Freezing one spin at a time: a lower bound for a 12-site piece of the triangular lattice in the Hubbard model

The sites, with one orbital each, lie on a triangular grid:

     1
       2   3   4
 5   6   7   8   9  10
  11              12

The 18 nearest-neighbour bonds are 1–2–3–4, 5–6–7–8–9–10, 2–6, 2–7, 3–7, 3–8, 4–8, 4–9, 5–11, 6–11, 9–12 and 10–12. The Hamiltonian is H = −t Σ hᵢⱼ + U Σ nᵢ↑nᵢ↓, where hᵢⱼ = Σσ (c†ᵢσ cⱼσ + h.c.) hops along a bond. Here t = 1 and U = 1, so energies are in units of t.

We bound E₀, the lowest energy of this finite lattice model with 12 electrons, from below using only 12×12 matrices.

Bounds are rounded outwards (lower ones down, upper ones up), unless marked “about”. Gaps and percentages come from the printed numbers.

The one-electron levels are −3.503, −2.477, −1.755, −1.027, −0.177, 0.567, 0.830, 1 (twice), 1.532, 1.876 and 2.134, so 12 free electrons close a shell below a gap of 0.263. Minimizing the one-body part and the interaction separately gives about −16.74. From above, the best determinant found gives −13.622 and a Lanczos vector of spin 0 over 853,776 determinants gives E₀ ≤ −13.817, a correlation energy of 0.195.

Every multiplet has a state with six electrons of each spin. Write H = H↑ + H↓, where H↑ has the up spins' one-body terms and half of the interaction. The down electrons don't move in H↑ (a Falicov–Kimball model), so its minimum is found by freezing them on six sites, raising those by 0.5, and filling the lowest six levels. H↓ has the same minimum. There are 924 patterns, in 490 symmetry classes, and all were bounded in interval arithmetic in 0.02 s. These are the lowest eight and the highest two. A bond is cut if just one of its ends holds a frozen electron.

frozen on | equivalent patterns | bonds cut | moving electrons there | energy ≥
{5, 6, 9, 10, 11, 12} | 1 | 4 | 2.28 | −7.1824
{2, 5, 6, 9, 10, 11} | 2 | 8 | 2.24 | −7.1752
{2, 5, 6, 10, 11, 12} | 1 | 6 | 2.30 | −7.1689
{4, 5, 6, 9, 10, 11} | 2 | 7 | 2.29 | −7.1573
{2, 5, 6, 8, 10, 11} | 2 | 10 | 2.25 | −7.1566
{2, 5, 6, 9, 10, 12} | 2 | 8 | 2.28 | −7.1565
{2, 4, 5, 6, 10, 11} | 2 | 9 | 2.29 | −7.1535
{4, 5, 6, 10, 11, 12} | 1 | 7 | 2.34 | −7.1528
{1, 2, 3, 7, 8, 9} | 1 | 7 | 3.06 | −6.7141
{1, 2, 3, 4, 7, 9} | 1 | 8 | 3.22 | −6.7048

With {5, 6, 9, 10, 11, 12} frozen, the filled levels are −3.415, −2.138, −1.330, −0.835, −0.100 and 0.636, and the next is 1.050. Before rounding, the filled levels add up to the table's first energy, so E₀ ≥ 2×(−7.1824) = −14.3648. That closes 81% of the distance from −16.74 to the upper bound and leaves 281% of the correlation energy.

Nothing yet makes the frozen and the moving electrons share one density, as the two spins do at Sᶻ = 0 in any multiplet. Adding Σ wᵢ(nᵢ↑ − nᵢ↓) to H↑ and subtracting it from H↓ leaves H unchanged, and keeps the halves mirror images. A moving electron now pays wᵢ and a frozen one −wᵢ. The table gives mean densities per spin and site for the pattern above, each rounded on its own, and tuned values of w, with w₁ = 0.

equivalent sites | frozen | moving | trial state | w
1 | 0 | 0.81 | 0.69 | 0
2 | 0 | 0.51 | 0.50 | −0.14
3 | 0 | 0.60 | 0.65 | −0.07
4 | 0 | 0.57 | 0.50 | −0.14
5, 11 | 1 | 0.37 | 0.40 | −0.21
6 | 1 | 0.36 | 0.43 | −0.2
7 | 0 | 0.59 | 0.54 | −0.13
8 | 0 | 0.63 | 0.50 | −0.16
9 | 1 | 0.39 | 0.51 | −0.13
10, 12 | 1 | 0.39 | 0.44 | −0.21

lowest patterns now | bonds cut | filled levels' sum ≥ | Σw over the pattern | energy ≥
{1, 3, 4, 5, 8, 10} | 10 | −7.7770 | −0.79 | −6.9870
{1, 3, 4, 5, 7, 8} | 8 | −7.6969 | −0.71 | −6.9869
{1, 3, 4, 6, 8, 9} | 10 | −7.6862 | −0.7 | −6.9862
{1, 2, 4, 5, 7, 8} | 10 | −7.7653 | −0.78 | −6.9853
{1, 3, 4, 5, 8, 9} | 8 | −7.6948 | −0.71 | −6.9848
{1, 2, 4, 5, 8, 9} | 10 | −7.7647 | −0.78 | −6.9847

So E₀ ≥ 2×(−6.9870) = −13.9740, and the gap shrinks by 71%, to 81% of the correlation energy. For other U and electron numbers N the same steps give:

U | N | a lowest pattern at w = 0 | bonds cut | E₀ ≥ | with tuned w | E₀ ≤ (determinant)
−4 | 12 | {1, 3, 5, 6, 9, 10} | 13 | −33.277 | −33.079 | −30.894
0.5 | 12 | {5, 6, 9, 10, 11, 12} | 4 | −15.524 | −15.275 | −15.177
2 | 12 | {2, 4, 5, 6, 8, 10} | 13 | −12.260 | −11.853 | −10.620
4 | 12 | {2, 4, 5, 7, 8, 10} | 13 | −9.277 | −8.890 | −6.214
8 | 12 | {2, 4, 5, 7, 8, 10} | 13 | −5.951 | −5.631 | −3.223
16 | 12 | {2, 4, 5, 7, 8, 10} | 13 | −3.261 | −3.135 | −1.622
1 | 6 | {1, 2, 4} | 6 | −15.078 | −14.746 | −14.643
1 | 8 | {1, 3, 4, 7} | 8 | −16.534 | −16.314 | −16.160
1 | 10 | {3, 5, 6, 8, 10} | 12 | −16.247 | −15.907 | −15.696
1 | 14 | {2, 5, 7, 9, 10, 11, 12} | 10 | −11.811 | −11.440 | −10.911
1 | 16 | {2, 4, 6, 7, 8, 9, 10, 12} | 7 | −8.647 | −8.179 | −7.942
1 | 18 | {1, 2, 3, 4, 6, 7, 8, 9, 10} | 4 | −4.965 | −4.210 | −4.045